A one-dimensional mixture of two Bose gases and one Fermi gas with contact repulsion

Spinless particles fill an infinite line, with ħ = 1, total density 1 and pair potentials λc δ(x − x′). We bound the ground-state energy per particle, E, at λ = 0.05, 0.2, 1 and 5.

Species | Density | Mass | c with A | c with B | c with C
A (boson) | 0.7 | 1 | 5 | 4 | 2
B (boson) | 0.2 | 4 | 4 | 8 | 5
C (fermion) | 0.1 | 2 | 2 | 5 | –

Bounds on E and e(γ) are rounded outwards (lower ones down, upper ones up). Gaps come from the printed numbers.

A Lieb–Liniger gas of density n, inverse mass μ and coupling g has the energy density μn³e(γ)/2, with γ = g/(μn). Here e rises from γ at weak coupling to π²/3, and is enclosed from its integral equation, at the unrounded γ. The lowest state of any symmetry is bosonic, so this is a lower bound for any set of species that share μ and g. Split H into such pieces, where the μ's of those that hold a species add to at most its 1/mass, and the g's of those that hold a pair to at most its λc. The pieces' energies add to a lower bound. Like fermions never meet, so their coupling counts as ∞.

λ | Piece | n | μ | g | γ | e(γ) ≥ | Energy
0.05 | ABC | 1 | 0.13 | 0.1 | 0.769 | 0.5206 | 0.03384
0.05 | AB | 0.9 | 0.117 | 0.1 | 0.950 | 0.6142 | 0.02619
0.05 | A | 0.7 | 0.753 | 0.05 | 0.0949 | 0.08304 | 0.01072
0.05 | B | 0.2 | 0.003 | 0.2 | 333 | 3.250 | 0.00004
0.05 | C | 0.1 | 0.37 | ∞ | ∞ | 3.289 | 0.00061
So E ≥ 0.0714. Unused coupling: BC 0.15.
0.2 | ABC | 1 | 0.21 | 0.4 | 1.90 | 1.016 | 0.1067
0.2 | AB | 0.9 | 0.0386 | 0.086 | 2.48 | 1.204 | 0.0169
0.2 | A | 0.7 | 0.7514 | 0.514 | 0.977 | 0.6279 | 0.0809
0.2 | B | 0.2 | 0.0014 | 1.114 | 3980 | 3.286 | 0.00002
0.2 | C | 0.1 | 0.29 | ∞ | ∞ | 3.289 | 0.0005
So E ≥ 0.205. Unused coupling: AB 0.314, BC 0.6.
1 | ABC | 1 | 0.25 | 1.6 | 6.40 | 1.970 | 0.2463
1 | AC | 0.8 | 0.11 | 0.375 | 4.26 | 1.636 | 0.0461
1 | A | 0.7 | 0.64 | 3.025 | 6.75 | 2.013 | 0.2209
1 | C | 0.1 | 0.14 | ∞ | ∞ | 3.289 | 0.0002
So E ≥ 0.513. Unused coupling: AB 2.4, AC 0.025, BB 6.4, BC 3.4.
5 | ABC | 1 | 0.25 | 6.1 | 24.4 | 2.813 | 0.3516
5 | AC | 0.8 | 0.25 | 3.9 | 19.5 | 2.711 | 0.1735
5 | A | 0.7 | 0.5 | 15 | 42.9 | 3.003 | 0.2575
So E ≥ 0.782. Unused coupling: AB 13.9, BB 33.9, BC 18.9.

From above, a group of species shares one Lieb–Liniger wavefunction, with μ averaged over its particles and g over its pairs. Groups that overlap are independent, and add the mean field λc n n′ for each two of their species. Separate domains divide the line; n is then the density inside one, and its energy is weighted by its share.

λ | Group | Domain (share) | n | μ | g | γ | e(γ) ≤ | Energy
0.05 | AB | 1 (1) | 0.9 | 5/6 | 389/1620 | 0.320 | 0.2499 | 0.07591
0.05 | C | 1 (1) | 0.1 | 0.5 | ∞ | ∞ | 3.290 | 0.00082
Mean field adds 0.01200, so E ≤ 0.0888.
0.2 | A | 1 (0.79) | 70/79 | 1 | 1 | 1.13 | 0.7006 | 0.1925
0.2 | C | 1 (0.79) | 10/79 | 0.5 | ∞ | ∞ | 3.290 | 0.0013
0.2 | B | 2 (0.21) | 20/21 | 0.25 | 1.6 | 6.72 | 2.011 | 0.0456
Mean field adds 0.0354, so E ≤ 0.275.
1 | A | 1 (0.83) | 70/83 | 1 | 5 | 5.93 | 1.9091 | 0.47527
1 | C | 1 (0.83) | 10/83 | 0.5 | ∞ | ∞ | 3.2899 | 0.00119
1 | B | 2 (0.17) | 20/17 | 0.25 | 8 | 27.2 | 2.8571 | 0.09886
Mean field adds 0.16867, so E ≤ 0.744.
5 | A | 1 (0.76) | 35/38 | 1 | 25 | 27.1 | 2.857 | 0.8483
5 | B | 2 (0.15) | 4/3 | 0.25 | 40 | 120 | 3.183 | 0.1415
5 | C | 3 (0.09) | 10/9 | 0.5 | ∞ | ∞ | 3.290 | 0.1015
So E ≤ 1.092.

Method | λ = 0.05 | λ = 0.2 | λ = 1 | λ = 5
E ≥, pieces of one species (0.02 s per λ) | 0.0500 | 0.146 | 0.357 | 0.510
E ≥, pieces of up to two species (0.06 s) | 0.0680 | 0.202 | 0.509 | 0.759
E ≥, pieces of up to three species (0.06 s) | 0.0714 | 0.205 | 0.513 | 0.782
E ≤, all independent | 0.0901 | 0.307 | 1.158 | 4.511
E ≤, one group | 1.3160 | 1.316 | 1.316 | 1.316
E ≤, all apart | 0.1262 | 0.331 | 0.760 | 1.092
E ≤, best grouping | 0.0888 | 0.275 | 0.744 | 1.092
best gap/upper bound | 20% | 25% | 31% | 28%